The hyperfine ground state of a colour centre with 5 nuclei

A spin 3/2, S₁, has H = Σ A S₁·I (model values, MHz) with 1 × ¹⁵N (I = 1/2, A = 40), 3 × ¹³C (I = 1/2, A = 20) and 1 × ¹³C (I = 1/2, A = −2). Bound the lowest energy E₀.

Bounds are rounded outwards (lower ones down, upper ones up), term by term in the sums for δ. Errors come from the printed bounds.

E₀ is at least the sum of the minima of H's parts, and for spins a ≤ b a dot product lies between −a(b+1) and ab. Nucleus by nucleus, E₀ ≥ −40×(1/2)×(3/2 + 1) − 3×20×(1/2)×(3/2 + 1) − 2×(3/2)×(1/2) = −126.5.

Call the groups' total spins S₂ to S₄. A star of bonds has no sign problem, so by Perron–Frobenius the ground state has each at its largest size, K = 1/2 for S₂, 3×1/2 = 3/2 for S₃ and 1/2 for S₄. Lieb–Mattis gives its total spin, S = |1/2 + 3/2 − 1/2 − 3/2| = 0. The collinear state gives E₀ ≤ −(3/2)×(40×1/2 + 20×3/2 + 2×1/2) = −76.5, and group by group E₀ ≥ −40×(1/2)×(3/2 + 1) − 20×(3/2)×(3/2 + 1) − 2×(3/2)×(1/2) = −126.5.

Slice the couplings into nested layers, each with one coupling to a sum of spins S(…):
  20 S₁·S₂ ≥ −20×(1/2)×(3/2 + 1) = −25
  20 S₁·S(2,3) ≥ −20×(3/2)×(2 + 1) = −90
  −2 S₁·S₄ ≥ −2×(3/2)×(1/2) = −1.5
So E₀ ≥ −116.5.

The negative couplings give at least −1.5, and the positive ones can be treated another way. Split S₁ into 3 spins 1/2, and minimize each alone. For spin 1/2 and A > 0 the ground state has every group up and the central spin down, mixed with single flip-flops. Its energy is −ΣAK/2 − δ, where the secular equation reads δ = Σ A²K/(2ΣAK + 2δ − A). Here 2ΣAK = 100 and A²K = 40²×1/2 = 800, 20²×3/2 = 600. The right side falls with δ, so upper and lower bounds alternate, starting from half the largest A:
  δ ≤ 20 gives δ ≥ 800/100 + 600/120 ≥ 8 + 5 = 13
  δ ≥ 13 gives δ ≤ 800/86 + 600/106 ≤ 9.31 + 5.67 = 14.98
  δ ≤ 14.98 gives δ ≥ 800/89.96 + 600/109.96 ≥ 8.892 + 5.456 = 14.348
  δ ≥ 14.348 gives δ ≤ 800/88.696 + 600/108.696 ≤ 9.02 + 5.52 = 14.54
So E₀ ≥ −1.5 − 3×(100/4 + 14.54) = −120.12. That does not improve on the layers.

From above, couple spins of sizes a and b to c (a ⊗ b → c), step by step. In a coupled state Sᵢ acts as gᵢS(X) (projection theorem), with g = 1 at first. Joining X to Y adds the energy G times the product S(X)·S(Y), where G = Σ A gᵢgⱼ over the bonds between them:
  Align S(1,4) to 2: g = 1/4 for spin 1/2 and 3/4 for spin 3/2, inner bonds −2×0.75 = −1.5.
  Align S(2,3) to 2: g = 1/4 for spin 1/2 and 3/4 for spin 3/2.
  S(1,4) with S(2,3), 2 ⊗ 2 → 0: product (0 − 6 − 6)/2 = −6, G = 40×(1/4)×(3/4) + 20×(3/4)×(3/4) = 18.75, energy −112.5.
So E₀ ≤ −1.5 − 112.5 = −114, with S = 0.

Diagonalizing 14 states certifies −115.17 ≤ E₀ ≤ −115.16 MHz. Measured from the upper end, and relative to the 38.66 that it gains below the collinear state, the errors are 29% for nuclei, 29% for groups, 3.5% for layers, 13% for δ and 3.0% for the coupled state.